Glauber dynamics of a lattice gas on the triangular lattice with a site on every edge

Every site of the triangular lattice with a site on every edge (each corner site has 6 neighbours; each edge site has 2 neighbours) has a particle (●) or none (○). A configuration's weight has a factor 1/3 per bond with both ends occupied, 3/2 per particle on corner sites and 1/2 per particle on edge sites. At rate 1 each site is redrawn given the rest. Bound the generator's least nonzero decay rate Δ, for all large periodic systems whose sides are multiples of 6 cells.

All bounds and ranges are rounded outwards (lower limits down, upper ones up). The percentage width comes from the printed bounds.

Dobrushin's bound. A one-site difference between two coupled copies heals at rate 1. It spreads to a neighbour no faster than its influence, the total variation by which it changes that neighbour's law. So Δ ≥ 1 − Σ influence. Throughout, outside neighbours are treated as independent, even if shared or adjacent, which only adds cases. A site's law, as one neighbour (the partner) changes, with one row for each value of its odds:
other neighbours | odds ●:○ without the partner | P(●) if the partner is ●, ○ | influence
corner site:
●●●●● | 1:162 | 1/487, 1/163 | 324/79381
●●●●○ | 1:54 | 1/163, 1/55 | 108/8965
●●●○○ | 1:18 | 1/55, 1/19 | 36/1045
●●○○○ | 1:6 | 1/19, 1/7 | 12/133
●○○○○ | 1:2 | 1/7, 1/3 | 4/21
○○○○○ | 3:2 | 1/3, 3/5 | 4/15
edge site:
● | 1:6 | 1/19, 1/7 | 12/133
○ | 1:2 | 1/7, 1/3 | 4/21
Here weighting corner and edge sites 13:9 multiplies each term by the neighbour's weight over the site's, and 1 − max((54/13)·4/21, (26/9)·4/15) gives Δ ≥ 19/91.

Pairs. Minus the generator is a sum H of projectors hₓ = 1 − (conditional average over site x), which commute unless adjacent, so H² ≥ H + Σ{h,h′} over bonds. Also {h,h′} ≥ −c(th + h′/t) for any t > 0, with c the two sites' maximal correlation given the rest. The largest distinct values:
their odds without each other | joint weights | c²
1:18, 1:2 | [[1,6], [54,108]] | 216²/(7·162·55·114) = 48/7315
1:6, 1:6 | [[1,18], [18,108]] | 216²/(19·126·19·126) = 0.00814
1:6, 1:2 | [[1,6], [18,36]] | 72²/(7·54·19·42) = 16/931
1:2, 1:2 | [[1,6], [6,12]] | 24²/(7·18·7·18) = 16/441
3:2, 1:6 | [[1,18], [2,12]] | 24²/(19·14·3·30) = 16/665
3:2, 1:2 | [[1,6], [2,4]] | 8²/(7·6·3·10) = 16/315
So c ≤ 0.2254. Then weighting corner and edge sites 7:4 multiplies each term by the neighbour's weight over the site's, and 1 − max((24/7)·0.2254, (7/2)·0.2254) gives Δ ≥ 0.2111.

The coefficient of h may depend on the other sites, which h leaves alone. An exact check shows {h,h′} + ah + a′h′ ≥ 0 with these a, listed by the site's odds without its partner, for partner ●, ○:
corner site: 1:162 → 0.11, 0; 1:54 → 0.13, 0; 1:18 → 0.16, 0.01; 1:6 → 0.21, 0.04; 1:2 → 0.25, 0.08; 3:2 → 0.25, 0.11
edge site: 1:6 → 0.32, 0.18; 1:2 → 0.46, 0.32
Over its bonds, a site's a add up, for example, to 3·0.01 + 3·0.21 = 0.66 amid ●●●○○○ (corner); 4·0.04 + 2·0.25 = 0.66 amid ●●○○○○ (corner); 5·0.08 + 0.25 = 0.65 amid ●○○○○○ (corner); 6·0.11 = 0.66 amid ○○○○○○ (corner); 2·0.32 = 0.64 amid ●● (edge); 0.18 + 0.46 = 0.64 amid ●○ (edge); 2·0.32 = 0.64 amid ○○ (edge). The largest possible sum is 0.66, so Δ ≥ 0.34.

Clusters. A semidefinite program shares the products in H² among the bonds and the connected sets of k sites, so that each set's Σb{h,h′} + Σah is ≥ 0 for every boundary. Then Δ ≥ 1 − Σa, summed over the sets that contain a site.
k | shapes | boundary cases | Δ ≥ (each a constant) | Δ ≥ (each a depends on the neighbours) | unknowns in the latter | seconds
2 | 1 | 12 | 0.219 | 0.367 | 16 | 0.02
3 | 2 | 48 | 0.339 | 0.386 | 54 | 0.1
4 | 2 | 88 | 0.347 | 0.393 | 84 | 0.6
5 | 4 | 259 | 0.358 | 0.400 | 158 | 10
Without the positive products of non-neighbours, k = 5 gives 0.379.

Upper bound. Δ ≤ ⟨H²⟩/⟨H⟩ for any test function. Take Σεₓuₓ, with u = 1, 0 on ●, ○ and ε alternating in sign, of size 3:2 on corner and edge sites. With dₓ = hₓuₓ, the ratio is 1 + 2Σ_bonds Re(ε*ε′)⟨dd′⟩/Σ_sites |ε|²⟨d²⟩. Each average lies between its extremes over all boundary conditions of a surrounding patch:
patch | ⟨d²⟩ corner | ⟨d²⟩ edge | ⟨dd′⟩ | Δ ≤
8 sites (0.02 s) | 0.15 to 0.214 | 0.13 to 0.197 | 0.021 to 0.0397 | 0.648
10 sites (0.02 s) | 0.15 to 0.205 | 0.134 to 0.195 | 0.0217 to 0.0392 | 0.627
14 sites (0.03 s) | 0.151 to 0.19 | 0.144 to 0.173 | 0.0232 to 0.0334 | 0.559
20 sites (0.6 s) | 0.153 to 0.184 | 0.155 to 0.173 | 0.0238 to 0.0295 | 0.541
Per cell, the last is 1 + (−72·0.0238)/(9·0.184 + 12·0.173). So 0.400 ≤ Δ ≤ 0.541, a width of 26% of the upper bound.